A strict-correlation bound on the ground state of two electrons hopping on 6 sites of a triangular lattice

A finite lattice model has two spin-polarized electrons, at most one per site. Along two unit vectors at 60°, the sites are A (2,0), B (0,1), C (1,1), D (2,1), E (0,2), F (1,2):

     A
  B C D
   E F

The softened Coulomb pair energy 240/(r + 1) is rounded to w = 120, 88, 80 at squared distances r² = 1, 3, 4. A uniform field, adding 6 per unit of the first coordinate, gives the rounded site energies v = A 12, B 0, C 6, D 12, E 0, F 6. With n_i counting the particles on site i, the Hamiltonian is Ĥ = T + Σ v_i n_i + W, where W is the total repulsion and T hops with amplitude −t = −5 along the bonds AC, AD, BC, BE, CD, CE, CF, DF, EF. E₀ is its lowest eigenvalue.

Bounds are rounded outwards (lower ones down, upper ones up). Gaps come from the printed numbers.

The pair energies are
   B   C   D   E   F
A 88 120 120  80  88
B    120  80 120  88
C        120 120 120
D             88 120
E                120

Upper bounds. Without hopping, a best configuration (list of occupied sites) is AE, with repulsion 80 and site energy 12, so E₀ ≤ 92. A trial vector from diagonalizing 15 states gives E₀ ≤ 80.88, with ⟨n⟩ = A 0.34, B 0.61, C 0.06, D 0.49, E 0.36, F 0.15 (rounding makes them total 2.01). Gaps are relative to the 11.12 that hopping gains.

Lower bounds. For any potential u, Ĥ = (T + Σ (v_i + u_i) n_i) + (W − Σ u_i n_i). The first part describes free fermions, and is at least the sum of its lowest filled levels, which are rounded down here. The second is classical, and is at least its minimum over the 15 configurations.
1. Take u = 0. The filled levels sum to −11.62 + 0.43 = −11.19. The classical minimum is 80, at AE (tied with BD). So E₀ ≥ 68.81 (gap 109%).
2. Take u = −v, which leaves bare hopping. The filled levels sum to −16.12 − 5.00 = −21.12. The classical minimum is 80 + 12 = 92, at AE (tied with BD). So E₀ ≥ 70.88 (gap 90%).
3. Take the mean field of the trial occupations, Σ_{j≠i} w_ij ⟨n_j⟩, rounded and shifted: u = (29, 0, 101, 13, 36, 60). The filled levels sum to −1.00 + 22.44 = 21.44. The classical minimum is 120 − 161 = −41, at CF. So E₀ ≥ −19.56 (gap 903%).
4. Maximize over u, which is Kohn–Sham theory with the strictly correlated functional, and round: u = (0, 8, 40, 2, 10, 10). The filled levels sum to 0.50 + 6.34 = 6.84. The classical minimum is 80 − 10 = 70, at AE (tied with BD, BF, CE and CF). So E₀ ≥ 76.84 (gap 36%).

Before u is rounded, mixtures of the free ground states and of the classical minima share one density, A 0.40, B 0.54, C 0.06, D 0.41, E 0.41, F 0.18 (uncertified). The determinant of the filled levels is itself a trial state, with energy at most 83.3. The gap of 4.04 has two sources: the trial vector lies 1.37 above step 4's sum of levels and 2.67 above its classical minimum. Eight of the vector's likeliest configurations are
configuration | repulsion W | Σu | W − Σu above its minimum | probability
BD | 80 | 10 | 0 | 0.344
AE | 80 | 10 | 0 | 0.207
DE | 88 | 12 | 6 | 0.132
BF | 88 | 18 | 0 | 0.122
AB | 88 | 8 | 10 | 0.114
BC | 120 | 48 | 2 | 0.025
AF | 88 | 10 | 8 | 0.013
CE | 120 | 50 | 0 | 0.012

Changing the hopping, with u optimized anew and each gap relative to that hopping's gain:
t | E₀ ≥, with u = 0 | E₀ ≥, best u | E₀ ≤ | gap
2 | 78.0 | 86.71 | 89.30 | 96%
5 | 68.8 | 76.84 | 80.88 | 36%
8 | 56.9 | 65.77 | 70.53 | 22%
20 | 7.0 | 17.54 | 23.46 | 8.6%
80 | −246.0 | −233.90 | −227.43 | 2.0%
200 | −752.7 | −740.10 | −733.60 | 0.79%